A lower bound worked in full for HPCHNH, (3e, 3o)

The model geometry is planar Cs, with these bond lengths in Å: C–N 1.28; C–P 1.81; N–H1 1.02; C–H2 1.10; P–H3 1.43. Angles: P–C–N 123°, H2–C–N 123°, H1–N–C 111°, H3–P–C 93°. Dihedrals: P–C–N–H1 180°, H3–P–C–N 0°. H is the Coulomb Hamiltonian of 3 electrons in the 3 natural orbitals of a ²A″ CASSCF/cc-pVDZ solution, with 14 inner orbitals (13 a′, 1 a″) kept full.

Orbitals (Cs labels; main atomic weights):
1 (a″): π(C–N); N 2p 48%, C 2p 47%
2 (a″): P 3pπ
3 (a″): π*(C–N); C 2p 52%, N 2p 40%

With E_pq = Σ_σ a†_pσ a_qσ, and leaving out the constant energy of the nuclei and inner orbitals, H = Σ h_pq E_pq + ½ Σ (pq|rs)(E_pq E_rs − δ_qr E_ps). The integrals below, rounded to whole millihartrees (mEh), define this finite model, whose lower bounds say nothing about the continuum. Those not related to them by permutation symmetry are zero.
h₁₁ = −1172, h₂₂ = −818, h₃₃ = −819, h₁₂ = 38, h₁₃ = −4, h₂₃ = −83
(11|11) = 469, (22|22) = 377, (33|33) = 494, (11|22) = 259, (11|33) = 470, (22|33) = 267
(12|12) = 41, (13|13) = 135, (23|23) = 42
(11|12) = −62, (11|13) = −14, (11|23) = 67, (12|13) = 43, (12|22) = 35, (12|23) = −37, (12|33) = −58, (13|22) = 2, (13|23) = −37, (13|33) = −7, (22|23) = −34, (23|33) = 67

Enclose its lowest doublet energy E by a trial state and a certificate short enough to check.

Energy bounds are rounded outwards (lower ones down, upper ones up), and floors on eigenvalues and the certificate's constant are rounded down. Gaps come from the printed energies.

The determinant Φ with occupations |210⟩ has E₀ = 2h₁₁ + h₂₂ + (11|11) + 2(11|22) − (12|12) = −2216. These orthogonal functions have its spin:
E₃₁²Φ/2, with coupling to Φ (13|13) = 135, lies −2h₁₁ + 2h₃₃ − (11|11) + (33|33) − 2(11|22) + 2(22|33) + (12|12) − (23|23) = 746 above it
E₂₁E₃₂Φ, with squared norm 2 and coupling to Φ −h₁₃ − (11|13) + 2(12|23) − (13|22) = −58
E₂₁E₃₁Φ, with coupling to Φ (12|13) = 43
E₃₁E₃₂Φ, with coupling to Φ (13|23) = −37
On Φ and these, H − E₀ has the lower triangle [0; 135, 746; −58, 46, 711; 43, −50, −67, 630; −37, 41, 94, 37, 705]. The coefficients 1, −0.18, 0.07, −0.07, 0.05 give E ≤ −2216 − 36.0378/1.0496 ≤ −2250.33. Full CI, which is numerically exact, gives E ≤ −2252.347, so the correlation energy E₀ − E is 36.347 mEh.

On 3 electrons, H is a sum over pairs of K = (h + h′)/2 + v, where h and h′ act on the pair's two electrons and v is their repulsion. A doublet has on average 1.5 singlet and 1.5 triplet pairs. Each costs at least K's lowest eigenvalue for its spin (the D condition). The normalized pair 11 has 2×(−1172)/2 + 469 = −703.0, and 12 has (−1172 − 818)/2 + 259 ± 41. Here are K's blocks, as rounded lower triangles, each with a floor on its eigenvalues that was proved by exact elimination.
Singlet 11, 12, 13, 22, 23, 33: [−703.0; −60.8, −695.0; −22.6, 68.5, −390.5; 41.0, 76.4, −52.3, −441.0; 60.8, −37.0, −76.0, −106.8, −509.5; 135.0, −52.3, −12.7, 42.0, 36.1, −325.0] ≥ −799.8
Triplet 12, 13, 23: [−777.0; −17.5, −660.5; −37.0, −2.0, −593.5] ≥ −786.7
So E ≥ −1.5×799.8 − 1.5×786.7 ≥ −2379.8, a gap of 351% of the correlation energy.

Holes give the Q condition. The full shell has the Fock elements F₁₁ = −1172 + 469 + 2×259 − 41 + 2×470 − 135 = 579, F₂₂ = −818 + 377 + 2×259 − 41 + 2×267 − 42 = 528, F₃₃ = −819 + 494 + 2×470 − 135 + 2×267 − 42 = 972, F₁₂ = −68, F₁₃ = 16 and F₂₃ = 41, and the energy tr(h + F) = −730. Its 3 holes have −F for h and the same repulsion, and form 1.5 singlet and 1.5 triplet pairs.
Singlet 11, 12, 13, 22, 23, 33: [−110.0; −39.6, −253.5; −31.1, 89.5, −170.5; 41.0, 97.6, −52.3, −151.0; 60.8, −43.0, −61.0, −77.1, −441.0; 135.0, −52.3, −21.2, 42.0, 65.8, −478.0] ≥ −561.6
Triplet 12, 13, 23: [−335.5; 3.5, −440.5; −31.0, 13.0, −525.0] ≥ −532.0
So E ≥ −730 − 1.5×561.6 − 1.5×532.0 = −2370.4, a gap of 325%.

Subtracting squares first does better. Let γ_pq = ⟨E_pq⟩ and Γ_pq,rs = Σ_στ ⟨a†_pσ a†_qτ a_sτ a_rσ⟩ = Γ_qp,sr = Γ_rs,pq in a real state, so that ⟨H⟩ = Σ h_pq γ_pq + ½ Σ (pr|qs) Γ_pq,rs. ‖B‖² is ⟨B†B⟩ summed over any spin components, P†_pq = a†_p↑a†_q↓ + a†_q↑a†_p↓ (one term if p = q), and σ_pq = a†_p σ a_q with Pauli's matrices.
s₁ = ‖P†₁₁ − 0.49P†₁₂ + 0.23P†₃₃ + 0.17P†₂₃‖² = 1.5909 − 1.2401γ₁₁ − 0.269γ₂₂ − 0.0818γ₃₃ + 0.98γ₁₂ + 0.1666γ₁₃ − 0.0782γ₂₃ + 0.5Γ₁₁,₁₁ + 0.2401Γ₁₂,₁₂ + 0.2401Γ₁₂,₂₁ + 0.0289Γ₂₃,₂₃ + 0.0289Γ₂₃,₃₂ + 0.02645Γ₃₃,₃₃ − 0.98Γ₁₁,₁₂ + 0.34Γ₁₁,₂₃ + 0.23Γ₁₁,₃₃ − 0.1666Γ₁₂,₂₃ − 0.1666Γ₁₂,₃₂ − 0.2254Γ₁₂,₃₃ + 0.0782Γ₂₃,₃₃
s₂ = ‖P†₁₃ + 0.31P†₁₂ − 0.05P†₂₃‖² = 2.1972 − 1.0961γ₁₁ − 0.0986γ₂₂ − 1.0025γ₃₃ + 0.1γ₁₂ + 0.031γ₁₃ − 0.62γ₂₃ + 0.0961Γ₁₂,₁₂ + 0.0961Γ₁₂,₂₁ + Γ₁₃,₁₃ + Γ₁₃,₃₁ + 0.0025Γ₂₃,₂₃ + 0.0025Γ₂₃,₃₂ + 0.62Γ₁₂,₁₃ − 0.031Γ₁₂,₂₃ + 0.62Γ₁₂,₃₁ − 0.031Γ₁₂,₃₂ − 0.1Γ₁₃,₂₃ − 0.1Γ₁₃,₃₂
s₃ = ‖P†₂₂ − 0.67P†₁₃ + 0.31P†₁₁ + 0.08P†₃₃‖² = 2.0003 − 0.545γ₁₁ − γ₂₂ − 0.4553γ₃₃ + 0.5226γ₁₃ + 0.04805Γ₁₁,₁₁ + 0.4489Γ₁₃,₁₃ + 0.4489Γ₁₃,₃₁ + 0.5Γ₂₂,₂₂ + 0.0032Γ₃₃,₃₃ − 0.4154Γ₁₁,₁₃ + 0.31Γ₁₁,₂₂ + 0.0248Γ₁₁,₃₃ − 1.34Γ₁₃,₂₂ − 0.1072Γ₁₃,₃₃ + 0.08Γ₂₂,₃₃
s₄ = ‖σ₁₃ − 0.19σ₃₁ + 0.13σ₂₂ − 0.05σ₂₁‖² = 0.1158γ₁₁ + 0.0507γ₂₂ + 3γ₃₃ − 0.039γ₁₂ − 0.005Γ₁₂,₁₂ − 0.0025Γ₁₂,₂₁ − 2.0722Γ₁₃,₁₃ − 1.0361Γ₁₃,₃₁ − 0.0507Γ₂₂,₂₂ + 0.3Γ₁₁,₂₃ + 1.14Γ₁₁,₃₃ − 0.038Γ₁₂,₁₃ + 0.039Γ₁₂,₂₂ − 0.4212Γ₁₂,₂₃ − 0.019Γ₁₂,₃₁ − 0.2106Γ₁₂,₃₂
s₅ = ‖P†₁₃ + 0.91P†₂₂ − 0.74P†₁₁ − 0.17P†₃₃‖² = 3.4046 − 1.5476γ₁₁ − 0.8281γ₂₂ − 1.0289γ₃₃ + 1.82γ₁₃ + 0.2738Γ₁₁,₁₁ + Γ₁₃,₁₃ + Γ₁₃,₃₁ + 0.41405Γ₂₂,₂₂ + 0.01445Γ₃₃,₃₃ − 1.48Γ₁₁,₁₃ − 0.6734Γ₁₁,₂₂ + 0.1258Γ₁₁,₃₃ + 1.82Γ₁₃,₂₂ − 0.34Γ₁₃,₃₃ − 0.1547Γ₂₂,₃₃

In ⟨H⟩ − 166s₁ − 98.2s₂ − 146.2s₃ − 35.2s₄ − 12.9s₅, these coefficients change:
constant: −1.5909×166 − 2.1972×98.2 − 2.0003×146.2 − 3.4046×12.9 ≥ −816.22
γ₁₁: −1172 + 1.2401×166 + 1.0961×98.2 + 0.545×146.2 − 0.1158×35.2 + 1.5476×12.9 ≈ −762.94
γ₂₂: −818 + 0.269×166 + 0.0986×98.2 + 146.2 − 0.0507×35.2 + 0.8281×12.9 ≈ −608.57
γ₃₃: −819 + 0.0818×166 + 1.0025×98.2 + 0.4553×146.2 − 3×35.2 + 1.0289×12.9 ≈ −732.74
γ₁₂: 76 − 0.98×166 − 0.1×98.2 + 0.039×35.2 ≈ −95.13
γ₁₃: −8 − 0.1666×166 − 0.031×98.2 − 0.5226×146.2 − 1.82×12.9 ≈ −138.58
γ₂₃: −166 + 0.0782×166 + 0.62×98.2 ≈ −92.13
Γ₁₁,₁₁: 234.5 − 0.5×166 − 0.04805×146.2 − 0.2738×12.9 ≈ 140.94
Γ₁₂,₁₂: 259 − 0.2401×166 − 0.0961×98.2 + 0.005×35.2 ≈ 209.88
Γ₁₂,₂₁: 41 − 0.2401×166 − 0.0961×98.2 + 0.0025×35.2 ≈ −8.21
Γ₁₃,₁₃: 470 − 98.2 − 0.4489×146.2 + 2.0722×35.2 − 12.9 ≈ 366.21
Γ₁₃,₃₁: 135 − 98.2 − 0.4489×146.2 + 1.0361×35.2 − 12.9 ≈ −5.26
Γ₂₂,₂₂: 188.5 − 0.5×146.2 + 0.0507×35.2 − 0.41405×12.9 ≈ 111.84
Γ₂₃,₂₃: 267 − 0.0289×166 − 0.0025×98.2 ≈ 261.96
Γ₂₃,₃₂: 42 − 0.0289×166 − 0.0025×98.2 ≈ 36.96
Γ₃₃,₃₃: 247 − 0.02645×166 − 0.0032×146.2 − 0.01445×12.9 ≈ 241.96
Γ₁₁,₁₂: −124 + 0.98×166 = 38.68
Γ₁₁,₁₃: −28 + 0.4154×146.2 + 1.48×12.9 ≈ 51.82
Γ₁₁,₂₂: 41 − 0.31×146.2 + 0.6734×12.9 ≈ 4.36
Γ₁₁,₂₃: 86 − 0.34×166 − 0.3×35.2 = 19
Γ₁₁,₃₃: 135 − 0.23×166 − 0.0248×146.2 − 1.14×35.2 − 0.1258×12.9 ≈ 51.44
Γ₁₂,₁₃: 134 − 0.62×98.2 + 0.038×35.2 ≈ 74.45
Γ₁₂,₂₂: 70 − 0.039×35.2 ≈ 68.63
Γ₁₂,₂₃: −74 + 0.1666×166 + 0.031×98.2 + 0.4212×35.2 ≈ −28.47
Γ₁₂,₃₁: 86 − 0.62×98.2 + 0.019×35.2 ≈ 25.78
Γ₁₂,₃₂: 4 + 0.1666×166 + 0.031×98.2 + 0.2106×35.2 ≈ 42.11
Γ₁₂,₃₃: −74 + 0.2254×166 ≈ −36.58
Γ₁₃,₂₂: −74 + 1.34×146.2 − 1.82×12.9 = 98.43
Γ₁₃,₂₃: −116 + 0.1×98.2 = −106.18
Γ₁₃,₃₂: −74 + 0.1×98.2 = −64.18
Γ₁₃,₃₃: −14 + 0.1072×146.2 + 0.34×12.9 ≈ 6.06
Γ₂₂,₃₃: 42 − 0.08×146.2 + 0.1547×12.9 ≈ 32.3
Γ₂₃,₃₃: 134 − 0.0782×166 ≈ 121.02
Sharing each, unrounded, among its equal moments gives new integrals, and a new K.
Singlet 11, 12, 13, 22, 23, 33: [−481.05; −6.28, −484.08; −12.35, 27.09, −386.88; 4.36, 14.89, 69.60, −384.88; 13.44, −27.83, −108.96, −80.66, −371.74; 51.44, −25.87, −44.71, 32.30, 53.00, −248.83] ≥ −492.15
Triplet 12, 13, 23: [−467.66; 1.30, −376.37; −0.65, −44.78, −445.65] ≥ −467.69
So E ≥ −816.22 − 1.5×492.15 − 1.5×467.69 = −2255.98, a gap of 10%, and with the short trial state −2255.98 ≤ E ≤ −2250.33.

What each square buys, with the weights optimized afresh each time:
square | E ≥ with those up to it | E ≥ with all but it
s₁ | −2307.7 | −2336.0
s₂ | −2289.5 | −2302.2
s₃ | −2264.3 | −2288.5
s₄ | −2260.7 | −2261.3
s₅ | −2256.0 | −2260.7

A semidefinite program over all squares of aa, a†a† and a†a (DQG) certifies −2253.018 (a gap of 1.8%, in 0.01 s). Adding T1 and T2′, the sums of two squares of cubic operators whose three-electron terms cancel, gives −2252.348 (exact but for rounding).